Quantum Max Cut on a graph with 8 vertices and 15 edges, with weights

On 8 qubits, hᵢⱼ = (1 − SWAPᵢⱼ)/2 projects on a singlet. Bound the top eigenvalue λ of Σ w hᵢⱼ over the 15 edges:
w = 3 on 3–5, 3–7, 4–5, 4–7, 5–6, 5–8, 6–7, 7–8
w = 2 on 1–2, 1–4, 1–8, 2–3, 2–6, 3–4, 6–8

Bounds are rounded outwards (lower ones down, upper ones up). Percentages come from the printed bounds, and the share of λ that the matching achieves is rounded down.

Any state's score bounds λ from below. A maximum cut, {1,2,5,7} | {3,4,6,8}, misses 1–2, 3–4, 6–8, and scores 32/2 as a product state. Singlets on the matching 1–2, 3–7, 4–5, 6–8 leave 1/4 on the other edges, and score 10 + 28/4 = 17.

From above, a star of d edges has Σh ≤ (d+1)/2, so the positive parts of 2⟨h⟩ − 1 form a fractional matching. Its dual, yᵢ + yⱼ ≥ w with y = 2 on {5,7} and 1 on {1,2,3,4,6,8}, gives λ ≤ (38 + 10)/2 = 24.

Squares of Hermitian operators are nonnegative, and expand by h² = h and {hᵢⱼ, hᵢₖ} = (hᵢⱼ + hᵢₖ − hⱼₖ)/2. Images are under the 8 symmetries generated by (5 7), (1 2)(3 4)(6 8) and (3 6)(4 8).
  (5 − h₁₂ − 3(h₁₄ + h₁₈))² = 25 − 6h₁₂ − 15(h₁₄ + h₁₈) − 1.5(h₂₄ + h₂₈) − 4.5h₄₈, weight 18, 2 images
  (7 − 2h₁₂ − 4(h₁₄ + h₁₈))² = 49 − 16h₁₂ − 28(h₁₄ + h₁₈) − 4(h₂₄ + h₂₈) − 8h₄₈, weight 13, 2 images
  (7 − 3(h₃₅ + h₄₅ + h₅₆ + h₅₈))² = 49 − 19.5(h₃₅ + h₄₅ + h₅₆ + h₅₈) − 4.5(h₃₄ + h₃₆ + h₃₈ + h₄₆ + h₄₈ + h₆₈), weight 42, 2 images
  (3 − 2(h₃₄ + h₃₅ + h₄₅))² = 9 − 6(h₃₄ + h₃₅ + h₄₅), weight 22, 4 images
The weighted sum is ≥ 0, with constant 2×18×25 + 2×13×49 + 2×42×49 + 4×22×9 = 7082. Dropping non-edges, each coefficient of −h should reach 317w:
  1–2: 2×18×6 + 2×13×16 = 632, short by 2
  1–4, 1–8, 2–3, 2–6: 18×15 + 13×28 = 634
  3–4, 6–8: 2×42×4.5 + 2×22×6 = 642
  8 edges like 3–5: 42×19.5 + 22×6 = 951
Since h ≤ 1, λ ≤ (7082 + 2)/317 < 22.3471.

Diagonalization certifies 21.15503 ≤ λ ≤ 21.15504. Measured from the lower end, the stars are 13% off and these squares 5.6%. At level k of a hierarchy, a semidefinite program finds the best sum of squares of degree-k polynomials in Paulis or swaps:
  Pauli level 1 (9 moments): λ ≤ 29.5977, 40% off
  swap level 1 (54 moments): λ ≤ 21.1746, 0.093% off
  Pauli level 2 (54 moments): λ ≤ 21.1576, 0.012% off
  swap level 1 plus products of two edges (130 moments, 0.2 s): λ ≤ 21.15504, <0.001% off

Uncertified ⟨h⟩ at swap level 1 (in brackets, the top eigenstate), for one edge of each symmetry class: 0.31 (0.28) on 1–2, 0.73 (0.74) on 1–4, 0.16 (0.15) on 3–4, 0.59 (0.59) on 3–5. Summed before rounding, the relaxation puts 5.012 on 3–4, 3–5, 3–7, 4–5, 4–7, 5–6, 5–8, 6–7, 6–8, 7–8 (unweighted), whose top eigenvalue is ≈ 5.000. That constraint alone gives 21.1722, closing 12% of the gap.

Total spin 4 scores 0. For each lower total spin S, the top eigenvalue, and its bound from swap level 1 with ⟨hS²⟩ = S(S+1)⟨h⟩ imposed:
  S = 3, irrep [7,1], dimension 8 − 1 = 7: x/2 ≈ 9.464, where x² − 24x + 96 = 0; bound 9.465
  S = 2, irrep [6,2], dimension 28 − 8 = 20: 15.870; bound 15.949
  S = 1, irrep [5,3], dimension 56 − 28 = 28: 19.390; bound 19.599
  S = 0, irrep [4,4], dimension 70 − 56 = 14: x/2 ≈ 21.155, where x⁴ − 116x³ + 4840x² − 85632x + 540160 = 0; bound 21.160
Only S = 0 has a bound reaching λ.

By the printed squares alone, the matching achieves 17/22.3471 ≥ 76.0% of λ.